Dicke model of 2 + 4 qubits

Qubits with Pauli matrices X, Y, Z form groups of N = 2 and 4, and Σₛ sums over group s. They couple to an untruncated mode through q = a + a† and yₛ = ΣₛXᵢ/√Nₛ. In units of a's quantum,
H = a†a + 0.5Σ₁Zᵢ + 2Σ₂Zᵢ + 0.6qy₁ + 0.3qy₂.
Enclose the ground energy E over all spin sectors, and ⟨q²⟩.

Bounds are rounded outwards (lower ones down, upper ones up), and product states' energies are rounded up. Gaps come from the printed numbers.

With |A|² = A†A, a†a = |a − a†|²/4 + q²/4 − 1/2, so the commuting coordinates x = (q, y₁, y₂) have the potential xᵀKx/4, with K = [1, 1.2, 0.6; 1.2, 0, 0; 0.6, 0, 0]. The qubits' splittings are Δ = 1, 4. If each group were an oscillator (Holstein–Primakoff), the squared frequencies would be the eigenvalues of diag(1, 1, 4)(K + diag(0, 1, 4)), so z³ − 18z² + 30.12z + 8.48 = 0 and z ≈ −0.245, 2.15, 16.1. A negative root means that ⟨X⟩ = 0 is unstable at large N, so there is no estimate. A product state with ⟨X⟩ = 0.775, 0.108, and each mode in its best Gaussian state, gives E ≤ −9.107. Ritz's method on 465 permutation-symmetric states about ⟨X⟩ = 0 gives E ≤ −9.291, a gain of C ≈ 0.184.

From below, subtract |A|²/4 for one operator A on each mode and each qubit, as if the ground state were a Gaussian in x.
For a: A = (a − a†) + 0.8q + 0.83y₁ + 0.13y₂. Its commutator leaves (0.8 − 1)/2 = −0.1.
For a qubit of group 1: A = −icY + 1.31(X − y₁/√2) + (0.54q + 1.01y₁ − 0.01y₂)/√2. Its own X has the weight 1.31 + (1.01 − 1.31)/2 = 1.16, so c = 1/1.16 ≈ 0.86207 makes the commutator supply 0.5Z. In the sum over the group, Σ(X − y/√N)² = N − y² and its cross terms cancel, so the group costs 2(c² + 1.31²)/4 ≤ 1.23.
For a qubit of group 2: A = −icY + 2.01(X − y₂/√4) + (0.25q − 0.05y₁ + 2y₂)/√4. Its own X has the weight 2.01 + (2 − 2.01)/4 = 2.0075, so c = 4/2.0075 ≈ 1.9925, and the cost is 4(c² + 2.01²)/4 ≤ 8.011.
Let W's rows be the linear forms in x that end each A. What is left of K is
K + diag(0, 1.31², 2.01²) − WᵀW = [0.0059, 0.0031, 0.0014; 0.0031, 0.0046, 0.0022; 0.0014, 0.0022, 0.0231].
That is positive semidefinite, with the nonzero pivots 0.0059, 0.0030, 0.022, so E ≥ −0.1 − 1.23 − 8.011 = −9.341.

With more digits, and with parts of W left out:
restriction | lower bound | gap/C | time
no x in the mode's A (adiabatic) | −9.608 | 1.7 | 10 ms
W diagonal | −10.403 | 6.0 | 10 ms
no q in the qubits' A | −9.556 | 1.4 | 10 ms
no y in the mode's A | −9.512 | 1.2 | 10 ms
no restriction | −9.331 | 0.22 | 10 ms

Re-optimized squares give H + 0.05q² ≥ −9.208 and H − 0.05q² ≥ −9.523. Subtracting E ≤ −9.291 and dividing shows 1.66 ≤ ⟨q²⟩ ≤ 4.64 in the ground state, where a's vacuum has 1.

With one thing changed, and C taken afresh in each row:
change | product state's ⟨X⟩ | its energy | oscillator estimate | E | gap/C
mode–qubit couplings × 0.25 | 0, 0 | −9.000000 | −9.012759 | [−9.012655, −9.012618] | 0.0029
× 0.5 | 0, 0 | −9.00000 | −9.05690 | [−9.05447, −9.05369] | 0.015
× 0.75 | 0, 0 | −9.0000 | −9.1764 | [−9.1423, −9.1355] | 0.050
× 1.5 | 0.968, 0.324 | −10.140 | unstable | [−10.331, −10.200] | 2.2
× 2 | 0.992, 0.581 | −12.305 | unstable | [−12.464, −12.351] | 2.5
each N × 4 | 0.775, 0.108 | −36.428 | unstable | [−36.668, −36.550] | 0.97
each N × 20 | 0.775, 0.108 | −182.140 | unstable | [−182.381, −182.229] | 1.7